Is Seidl's plan optimal for four particles with a Gaussian repulsion?

On a continuous line, the unit cells from x = 0 to 9 have constant densities ρ = A 0.2, B 0.4, C 0.8, D 0.5, E 0.5, F 0.7, G 0.4, H 0.3, J 0.2. Pairs at distance d repel with w = exp(−d²/4). V is the least mean repulsion of any plan, a joint distribution of the 4 positions with density ρ.

Bounds on V are rounded outwards (lower ones down, upper ones up), and percentages come from the printed numbers. Numbers after “at least” are rounded down, and those after “within” up, as is the constant κ.

With ∫xρ = 17.1 and ∫x²ρ ≈ 91.933, the mean d² of a pair is at most (2/3)(91.933 − 292.41/4) ≈ 12.55, which would need a fixed centre of mass. As w is falling and convex in d², V ≥ 0.260.

The running totals of ρ are 0.2, 0.6, 1.4, 1.9, 2.4, 3.1, 3.5, 3.8, 4. Seidl's plan puts particles where they reach t, t + 1, t + 2 and t + 3, for t uniform in (0, 1), moving linearly through
t | positions | repulsion, at the unrounded positions
0 | 0, 2.5, 4.2, 5.86 | 1.271
0.1 | 0.5, 2.63, 4.4, 6 | 1.386
0.2 | 1, 2.75, 4.6, 6.25 | 1.483
0.4 | 1.5, 3, 5, 6.75 | 1.480
0.5 | 1.75, 3.2, 5.14, 7 | 1.487
0.6 | 2, 3.4, 5.29, 7.33 | 1.463
0.8 | 2.25, 3.8, 5.57, 8 | 1.310
0.9 | 2.38, 4, 5.71, 8.5 | 1.208
1 | 2.5, 4.2, 5.86, 9 | 1.136
Integrating over t gives V ≤ 1.386796. The plan would be optimal if w were convex in d, but w is concave below d ≈ 1.41. The tangent at d = 2.25 stays under w down to 0, and using it on that stretch makes w convex and gives V ≥ 1.315727. The two differ because neighbours come within 1.40.

A plan on cell centres becomes a continuous one, with the same distances, when all particles slide together across their cells. This one gives V ≤ 1.473:
probability | cells | d | repulsion, rounded
0.2 | ACEG | 2, 4, 6, 2, 4, 2 | 0.368 + 0.018 + 0.0001 + 0.368 + 0.018 + 0.368 ≈ 1.140
0.1 | BCEG | 1, 3, 5, 2, 4, 2 | 0.779 + 0.105 + 0.002 + 0.368 + 0.018 + 0.368 = 1.640
0.1 | BDEG | 2, 3, 5, 1, 3, 2 | 0.368 + 0.105 + 0.002 + 0.779 + 0.105 + 0.368 = 1.727
0.2 | BDFH | 2, 4, 6, 2, 4, 2 | 0.368 + 0.018 + 0.0001 + 0.368 + 0.018 + 0.368 ≈ 1.140
0.1 | CCFF | 0, 3, 3, 3, 3, 0 | 1.000 + 0.105 + 0.105 + 0.105 + 0.105 + 1.000 = 2.420
0.1 | CDFH | 1, 3, 5, 2, 4, 2 | 0.779 + 0.105 + 0.002 + 0.368 + 0.018 + 0.368 = 1.640
0.1 | CDFJ | 1, 3, 6, 2, 5, 3 | 0.779 + 0.105 + 0.0001 + 0.368 + 0.002 + 0.105 ≈ 1.359
0.1 | CEFJ | 2, 3, 6, 1, 4, 3 | 0.368 + 0.105 + 0.0001 + 0.779 + 0.018 + 0.105 ≈ 1.375

For a lower bound, take any plan and round each coordinate up or down at random, independently and without bias, to a mesh of spacing h. That adds a variance of h²/6 on average, so if w″ ≤ κ the repulsion rises by at most κh²/6 for each pair, or κh² in all. Here w″ peaks at d² = 6, and κ = 0.224 suffices. Whatever the plan, each cell's weight goes equally to its ends, giving node occupations m. So for any potential u on the nodes, the rounded plan costs at least the mesh bound, Σmu + min(repulsion − Σu), minimized over all their configurations. For h = 1, with an optimal u rounded:
x = 0, 1, 2, 3, 4, 5, 6, 7, 8, 9: m = 0.1, 0.3, 0.6, 0.65, 0.5, 0.6, 0.55, 0.35, 0.25, 0.1; u = 0.016, 0.368, 0.868, 1.366, 1.422, 1.335, 1.099, 0.599, 0.279, 0
Rounded down, Σmu is 3.9165 and the minimum is −2.5281, with particles at 2, 4, 5 and 8.

Finer meshes, with upper bounds from sliding plans across cells of side h (the best of which stands for V in gap/V), give
h | nodes | mesh bound | κh², rounded up | V ≥ | V ≤ | gap/V | time
1 | 10 | 1.388 | 0.224 | 1.164 | 1.473 | 22% | 0.02 s
1/2 | 19 | 1.392 | 0.056 | 1.336 | 1.409 | 5.3% | 0.02 s
1/4 | 37 | 1.3864 | 0.0140 | 1.3724 | 1.3914 | 1.4% | 0.1 s
1/8 | 73 | 1.3854 | 0.0035 | 1.3819 | 1.3867 | 0.35% | 1 s
1/16 | 145 | 1.38533 | 0.00088 | 1.38445 | 1.38560 | 0.083% | 14 s

In the finest mesh plan, particles come as close as 0.062, and the centre of mass has variance 0.38, against 0.40 in Seidl's. A particle's mean distance to its nearest neighbour, by its cell, is (uncertified)
cell | A | B | C | D | E | F | G | H | J
Seidl's plan | 2.12 | 1.54 | 1.62 | 1.49 | 1.66 | 1.77 | 1.71 | 2.14 | 2.79
mesh plan | 2.18 | 1.62 | 1.48 | 1.58 | 1.67 | 1.77 | 1.71 | 2.14 | 2.79

The best of these bounds are 1.38445 ≤ V ≤ 1.38560, so Seidl's plan is too high by at least 0.086%. Changing the range in w = exp(−d²/s), and taking the better of the mesh h = 1/8 and the bounds from Seidl's plan:
s | V ≥ | V ≤ | Seidl's plan | which is
0.25 | 0.0001084 | 0.0001085 | 0.0001085 | optimal, as the tangent at d = 0.57 leaves w unchanged at all its distances
1 | 0.1484 | 0.1485 | 0.1485 | optimal, as the tangent at d = 1.13 leaves w unchanged at all its distances
9 | 2.5053 | 2.5080 | 2.5399 | too high by at least 1.2%
36 | 4.4460 | 4.4473 | 4.5182 | too high by at least 1.5%